Li₃H⁹⁺ as an irregular planar cluster: a lower bound from the local energy, built term by term

An electron moves around these fixed nuclei, with positions (x, y, z) in bohr:
  1: charge 1 at (−0.87, 0.01, 0)
  2: charge 3 at (−0.3, −0.09, 0)
  3: charge 3 at (0.11, 0.37, 0)
  4: charge 3 at (0.21, −0.29, 0)
E is the ground-state energy. In atomic units, without the constant repulsion between the nuclei, H = −∇²/2 + V, where V is the sum over the nuclei of −(charge)/(distance from the nucleus). Write Δ for ∇².
A variational calculation with many Gaussians gives E ≈ −17.576 (computed). The task is to prove a lower bound without a basis set.

Terms that are alike share a coefficient, and are written as sums:
  Σ is over all the nuclei
  Σ_A is over nucleus 1
  Σ_B is over nucleus 2
  Σ_C is over nucleus 3
  Σ_D is over nucleus 4
  Σ_K is over the pair (2, 4), 0.55 apart
  Σ_L is over the pair (1, 2), 0.58 apart
  Σ_M is over the pair (2, 3), 0.62 apart
  Σ_N is over the pair (3, 4), 0.67 apart
  Σ_T is over the triple (2, 3, 4)
Inside a sum, a, b and d are the electron's distances from the first, second and third nucleus. So |∇a| = 1 and Δa = 2/a, and c = ∇a·∇b is the cosine of the angle between the directions to the two nuclei. Also r² = x² + y² + z².

The local energy of φ = exp(−S) is
  W = Hφ/φ = V + ΔS/2 − |∇S|²/2.
For any state ψ, integration by parts gives ⟨ψ|H − W|ψ⟩ = ∫|∇ψ − ψ∇φ/φ|²/2 ≥ 0, so E ≥ inf W (Barta's inequality). Here S must be finite inside the region. It may have cusps, but no kink across a surface, which would add a delta function to W. W is concave in the coefficients of S, so optimizing them is a convex problem with one constraint for each configuration, and only a few constraints are active. Adding a multiple of f to S changes W at the rate Δf/2 − ∇S·∇f. It can raise the best bound by at most its coefficient times the sum of these rates, weighted by the active constraints' Lagrange multipliers. Limits are for ε → 0⁺. Where W diverges, the constraint is that its leading coefficient is not negative, and the rates are those of that coefficient. The rates use the printed coefficients. Multipliers and optimized values are only computed. The multipliers add up to 1, apart from those where W diverges, and negligible ones are left out. “Proved” means that W ≥ the bound was verified for all configurations by interval arithmetic on boxes, with 1/r as a coordinate far away, and with each pole bounded through its coefficient. Proved bounds are rounded down, and the gaps and their percentages come from the bounds and E as printed.

Start with S = α Σ_A(a) + β Σ_B(a) + γ Σ_C(a) + δ Σ_D(a), a product of orbitals on all the nuclei. W's poles at the nuclei must not be negative, so α ≥ 1, β ≥ 3, γ ≥ 3 and δ ≥ 3. But far away all the ∇a are parallel, so |∇S|² tends to at least 100, and the best bound is only −50. S needs each cusp only near its own nucleus.

Each new term comes from a scan of simple ones, with additive constants sized from the variational calculation. Every candidate in turn is added, with all the coefficients roughly optimized, and one is picked by how close its bound comes to the computed E, with a penalty for a long formula. The other candidates shown are sampled afterwards, favouring those that gain, but leaving out any that beat it or nearly tie. Pairs of the candidates shown are tried too, though some may be skipped. A pair is kept only if it looks clearly better than those tried that include the term picked and have no tiny coefficient. The search also tries dropping a term that it added earlier, or changing any additive constant in it. These tries are reported only when they are adopted.

Round 1. About 430 candidates are tried for a term ηf, including these:
  f = Σ_K(ab/(a + b)), Δf = Σ_K(2a/(b(a + b)) + 2b/(a(a + b)) + 2c/(a + b) − 2a(2 + c)/(a + b)² − 2b(2 + c)/(a + b)² + 4ab(1 + c)/(a + b)³).
  f = Σ_B(√(0.3 + a²)), Δf = Σ_B(3/√(0.3 + a²) − a²/((0.3 + a²)√(0.3 + a²))).
  f = Σ_B(√(0.1 + a²)), Δf = Σ_B(3/√(0.1 + a²) − a²/((0.1 + a²)√(0.1 + a²))).
  f = ln(0.1 Σ_A(exp(−3a)) + Σ_B(exp(−3a)) + Σ_C(exp(−3a)) + Σ_D(exp(−3a))).
  f = Σ_N(ln(a² + b²)), Δf = Σ_N(12/(a² + b²) − 4a²/(a² + b²)² − 4b²/(a² + b²)² − 8abc/(a² + b²)²).
With all the coefficients optimized again:
  f | best η | bound
  Σ_K(ab/(a + b)) | 4.4 | −28.2
  Σ_B(√(0.3 + a²)) | −8.6 | −27.1
  Σ_B(√(0.1 + a²)) | −6.9 | −29.0
  ln(0.1 Σ_A(exp(−3a)) + Σ_B(exp(−3a)) + Σ_C(exp(−3a)) + Σ_D(exp(−3a))) | −1.1 | −18.1
  Σ_N(ln(a² + b²)) | no gain (meaning under about 1% of what is left to gain)
Keep ln(0.1 Σ_A(exp(−3a)) + Σ_B(exp(−3a)) + Σ_C(exp(−3a)) + Σ_D(exp(−3a))), so that S = α Σ_A(a) + β Σ_B(a) + γ Σ_C(a) + δ Σ_D(a) + η ln(0.1 Σ_A(exp(−3a)) + Σ_B(exp(−3a)) + Σ_C(exp(−3a)) + Σ_D(exp(−3a))).
With η = −1.15, δ = 0.5, γ = 0.4, β = 0.6 and α = 0.13, E ≥ −18.17 is proved, which leaves a gap of 0.59 to the computed E.
At the optimum, the active constraints are:
  (1) (−0.13, −0.04, 0.26), 0.31 from nucleus 2: multiplier 0.74
  (2) (0.32, −0.37, 0), 0.14 from nucleus 4: multiplier 0.11
  (3) (−0.4, −0.19, 0), 0.14 from nucleus 2: multiplier 0.08
  (4) (0.16, 0.46, 0), 0.10 from nucleus 3: multiplier 0.07

Round 2. About 410 candidates are tried for a term ζf, including these:
  f = √(0.3 + r²), Δf = 3/√(0.3 + r²) − r²/((0.3 + r²)√(0.3 + r²)).
  f = Σ_N(1/(a + b)), Δf = Σ_N(−2/(a(a + b)²) − 2/(b(a + b)²) + 4(1 + c)/(a + b)³).
  f = Σ_M(b/(0.3 + a)), Δf = Σ_M(2/(b(0.3 + a)) − 2b/(a(0.3 + a)²) − 2c/(0.3 + a)² + 2b/(0.3 + a)³).
  f = Σ_M(a/(1 + b)), Δf = Σ_M(2/(a(1 + b)) − 2a/(b(1 + b)²) − 2c/(1 + b)² + 2a/(1 + b)³).
With all the coefficients optimized again:
  f | rates at (1), (2), (3), (4) | weighted sum | best ζ | bound
  √(0.3 + r²) | 0.85, −1.5, −0.86, −1.5 | 0.29 | 1.2 | −17.88
  Σ_N(1/(a + b)) | 1.7, 5.1, 3.5, 3.2 | 2.3 | 0.057 | −18.03
  Σ_M(b/(0.3 + a)) | 2.0, 0.033, −14, 4.2 | 0.66 | no gain
  Σ_M(a/(1 + b)) | 0.39, −1.3, 1.4, −6.2 | −0.18 | −0.084 | −18.14
Keep √(0.3 + r²), so that S = α Σ_A(a) + β Σ_B(a) + γ Σ_C(a) + δ Σ_D(a) + η ln(0.1 Σ_A(exp(−3a)) + Σ_B(exp(−3a)) + Σ_C(exp(−3a)) + Σ_D(exp(−3a))) + ζ√(0.3 + r²).
With ζ = 1.2, η = −1.335, δ = 0.07, γ = −0.085, β = 0.1 and α = 0.17, E ≥ −17.9 is proved, which leaves a gap of 0.32.
At the optimum, the active constraints are:
  (1) (−0.23, −0.35, 0), 0.27 from nucleus 2: multiplier 0.47
  (2) (0.45, 0.03, 0), 0.40 from nucleus 4: multiplier 0.25
  (3) (−0.31, 0.18, 0), 0.27 from nucleus 2: multiplier 0.18
  (4) (−0.08, 0.01, 0.01), 0.24 from nucleus 2: multiplier 0.06
  (5) (0.13, 0.4, 0), 0.036 from nucleus 3: multiplier 0.03
  (6) (−0.11, 0, 0.21), 0.30 from nucleus 2: multiplier 0.01

Round 3. About 410 candidates are tried for a term κf, including these:
  f = Σ_T(abd/(a + b + d)²).
  f = Σ_L(a/(0.3 + b)), Δf = Σ_L(2/(a(0.3 + b)) − 2a/(b(0.3 + b)²) − 2c/(0.3 + b)² + 2a/(0.3 + b)³).
  f = (x³ − 3xy²)/(0.1 + r²)², Δf = −36x³/(0.1 + r²)³ + 108xy²/(0.1 + r²)³ + 24r²x³/(0.1 + r²)⁴ − 72r²xy²/(0.1 + r²)⁴.
  f = x²/(0.3 + r²)², Δf = 2/(0.3 + r²)² − 28x²/(0.3 + r²)³ + 24r²x²/(0.3 + r²)⁴.
  f = ln(Σ_A(exp(−3a)) + 10 Σ_B(exp(−3a)) + Σ_C(exp(−3a)) + Σ_D(exp(−3a))).
  f = ln(Σ_A(exp(−3a)) + 1.5 Σ_B(exp(−3a)) + Σ_C(exp(−3a)) + Σ_D(exp(−3a))).
  f = ln(Σ_A(exp(−2.5a)) + 10 Σ_B(exp(−2.5a)) + Σ_C(exp(−2.5a)) + Σ_D(exp(−2.5a))).
With all the coefficients optimized again:
  f | rates at (1), (2), (3), (4), (5), (6) | weighted sum | best κ | bound
  Σ_T(abd/(a + b + d)²) | −0.11, −0.21, −0.096, −0.082, 4.8, −0.15 | 0.016 | no gain
  Σ_L(a/(0.3 + b)) | 1.4, 0.35, 5.4, −5.8, 1.1, −0.42 | 1.4 | 0.011 | −17.871
  (x³ − 3xy²)/(0.1 + r²)² | −41, −34, −10, 5.9, 37, 3.9 | −28 | −0.0031 | −17.835
  x²/(0.3 + r²)² | 0.32, −13, −8.5, 8.4, 1.4, 5.3 | −4.0 | −0.0014 | −17.877
  ln(Σ_A(exp(−3a)) + 10 Σ_B(exp(−3a)) + Σ_C(exp(−3a)) + Σ_D(exp(−3a))) | −1.2, 6.4, −2.2, −8.4, −19, −2.6 | −0.46 | −0.35 | −17.766
  ln(Σ_A(exp(−3a)) + 1.5 Σ_B(exp(−3a)) + Σ_C(exp(−3a)) + Σ_D(exp(−3a))) | 0.883, 4.53, −0.350, −4.90, −45.6, −0.320 | −0.18 | no gain
  ln(Σ_A(exp(−2.5a)) + 10 Σ_B(exp(−2.5a)) + Σ_C(exp(−2.5a)) + Σ_D(exp(−2.5a))) | −1.0, 5.3, −1.9, −7.1, −11, −2.3 | −0.27 | −0.60 | −17.770
Keep ln(Σ_A(exp(−3a)) + 10 Σ_B(exp(−3a)) + Σ_C(exp(−3a)) + Σ_D(exp(−3a))), so that S = α Σ_A(a) + β Σ_B(a) + γ Σ_C(a) + δ Σ_D(a) + η ln(0.1 Σ_A(exp(−3a)) + Σ_B(exp(−3a)) + Σ_C(exp(−3a)) + Σ_D(exp(−3a))) + ζ√(0.3 + r²) + κ ln(Σ_A(exp(−3a)) + 10 Σ_B(exp(−3a)) + Σ_C(exp(−3a)) + Σ_D(exp(−3a))).
With κ = −0.35, ζ = 1.4, η = −1.182, δ = 0.047, γ = −0.114, β = −0.588 and α = 0.14, E ≥ −17.773 is proved, which leaves a gap of 0.20.
At the optimum, the active constraints with the largest multipliers, apart from those where W diverges, are:
  (1) (−0.17, −0.42, 0), 0.35 from nucleus 2: multiplier 0.34
  (2) (0.26, 0.02, 0.26), 0.41 from nucleus 4: multiplier 0.26
  (3) (−0.33, 0.24, 0), 0.33 from nucleus 2: multiplier 0.22
  (4) (0.14, 0.02, 0), 0.32 from nucleus 4: multiplier 0.11

Round 4. About 390 candidates are tried for a term νf, including these:
  f = ln(0.5 Σ_A(exp(−6a)) + Σ_B(exp(−6a)) + Σ_C(exp(−6a)) + Σ_D(exp(−6a))).
  f = ln(Σ_A(exp(−3a)) + Σ_B(exp(−3a)) + Σ_C(exp(−3a)) + 10 Σ_D(exp(−3a))).
  f = ln(30 Σ_A(exp(−4a)) + Σ_B(exp(−4a)) + Σ_C(exp(−4a)) + Σ_D(exp(−4a))).
  f = ln(Σ_A(exp(−3a)) + Σ_B(exp(−3a)) + Σ_C(exp(−3a)) + 30 Σ_D(exp(−3a))).
  f = ln(0.2 Σ_A(exp(−4a)) + Σ_B(exp(−4a)) + Σ_C(exp(−4a)) + Σ_D(exp(−4a))).
  f = ln(Σ(1/(2 + a))), for which, with m for the sum, ∇m = Σ((−1/(2 + a)²)∇a), Δm = Σ(2/(2 + a)³ − 2/(a(2 + a)²)) and Δf = Δm/m − |∇m|²/m².
  f = Σ_C(ln(0.3 + a²)), Δf = Σ_C(6/(0.3 + a²) − 4a²/(0.3 + a²)²).
With all the coefficients optimized again:
  f | best ν | bound
  ln(0.5 Σ_A(exp(−6a)) + Σ_B(exp(−6a)) + Σ_C(exp(−6a)) + Σ_D(exp(−6a))) | 0.043 | −17.695
  ln(Σ_A(exp(−3a)) + Σ_B(exp(−3a)) + Σ_C(exp(−3a)) + 10 Σ_D(exp(−3a))) | −0.050 | −17.758
  ln(30 Σ_A(exp(−4a)) + Σ_B(exp(−4a)) + Σ_C(exp(−4a)) + Σ_D(exp(−4a))) | no gain
  ln(Σ_A(exp(−3a)) + Σ_B(exp(−3a)) + Σ_C(exp(−3a)) + 30 Σ_D(exp(−3a))) | −0.11 | −17.752
  ln(0.2 Σ_A(exp(−4a)) + Σ_B(exp(−4a)) + Σ_C(exp(−4a)) + Σ_D(exp(−4a))) | 0.30 | −17.674
  ln(Σ(1/(2 + a))) | 0.79 | −17.759
  Σ_C(ln(0.3 + a²)) | no gain
Keep ln(0.2 Σ_A(exp(−4a)) + Σ_B(exp(−4a)) + Σ_C(exp(−4a)) + Σ_D(exp(−4a))), so that S = α Σ_A(a) + β Σ_B(a) + γ Σ_C(a) + δ Σ_D(a) + η ln(0.1 Σ_A(exp(−3a)) + Σ_B(exp(−3a)) + Σ_C(exp(−3a)) + Σ_D(exp(−3a))) + ζ√(0.3 + r²) + κ ln(Σ_A(exp(−3a)) + 10 Σ_B(exp(−3a)) + Σ_C(exp(−3a)) + Σ_D(exp(−3a))) + ν ln(0.2 Σ_A(exp(−4a)) + Σ_B(exp(−4a)) + Σ_C(exp(−4a)) + Σ_D(exp(−4a))).
With ν = 0.3, κ = −0.28, ζ = 1.5, η = −1.73, δ = −0.115, γ = −0.266, β = −0.604 and α = 0.138, E ≥ −17.677 is proved, which leaves a gap of 0.10.

So far, S = 0.138 Σ_A(a) − 0.604 Σ_B(a) − 0.266 Σ_C(a) − 0.115 Σ_D(a) − 1.73 ln(0.1 Σ_A(exp(−3a)) + Σ_B(exp(−3a)) + Σ_C(exp(−3a)) + Σ_D(exp(−3a))) + 1.5√(0.3 + r²) − 0.28 ln(Σ_A(exp(−3a)) + 10 Σ_B(exp(−3a)) + Σ_C(exp(−3a)) + Σ_D(exp(−3a))) + 0.3 ln(0.2 Σ_A(exp(−4a)) + Σ_B(exp(−4a)) + Σ_C(exp(−4a)) + Σ_D(exp(−4a)))
gives E ≥ −17.677. The gap is 0.57% of the binding energy, −E.

The search went further. Those steps are left out, as each gained little or was not proved, but they did lead to a better bound. The best one proved is E ≥ −17.654, which leaves a gap of 0.078, and comes from
  S = 0.144 Σ_A(a) − 0.588 Σ_B(a) − 0.279 Σ_C(a) − 0.112 Σ_D(a) − 1.88 ln(0.1 Σ_A(exp(−3a)) + Σ_B(exp(−3a)) + Σ_C(exp(−3a)) + Σ_D(exp(−3a))) + 1.46√(0.3 + r²) − 0.27 ln(Σ_A(exp(−3a)) + 10 Σ_B(exp(−3a)) + Σ_C(exp(−3a)) + Σ_D(exp(−3a))) + 0.43 ln(0.2 Σ_A(exp(−4a)) + Σ_B(exp(−4a)) + Σ_C(exp(−4a)) + Σ_D(exp(−4a))) − 0.02 ln(Σ_A(exp(−6a)) + Σ_B(exp(−6a)) + 0.5 Σ_C(exp(−6a)) + Σ_D(exp(−6a))) + 0.017 Σ_N(a/(a + b)).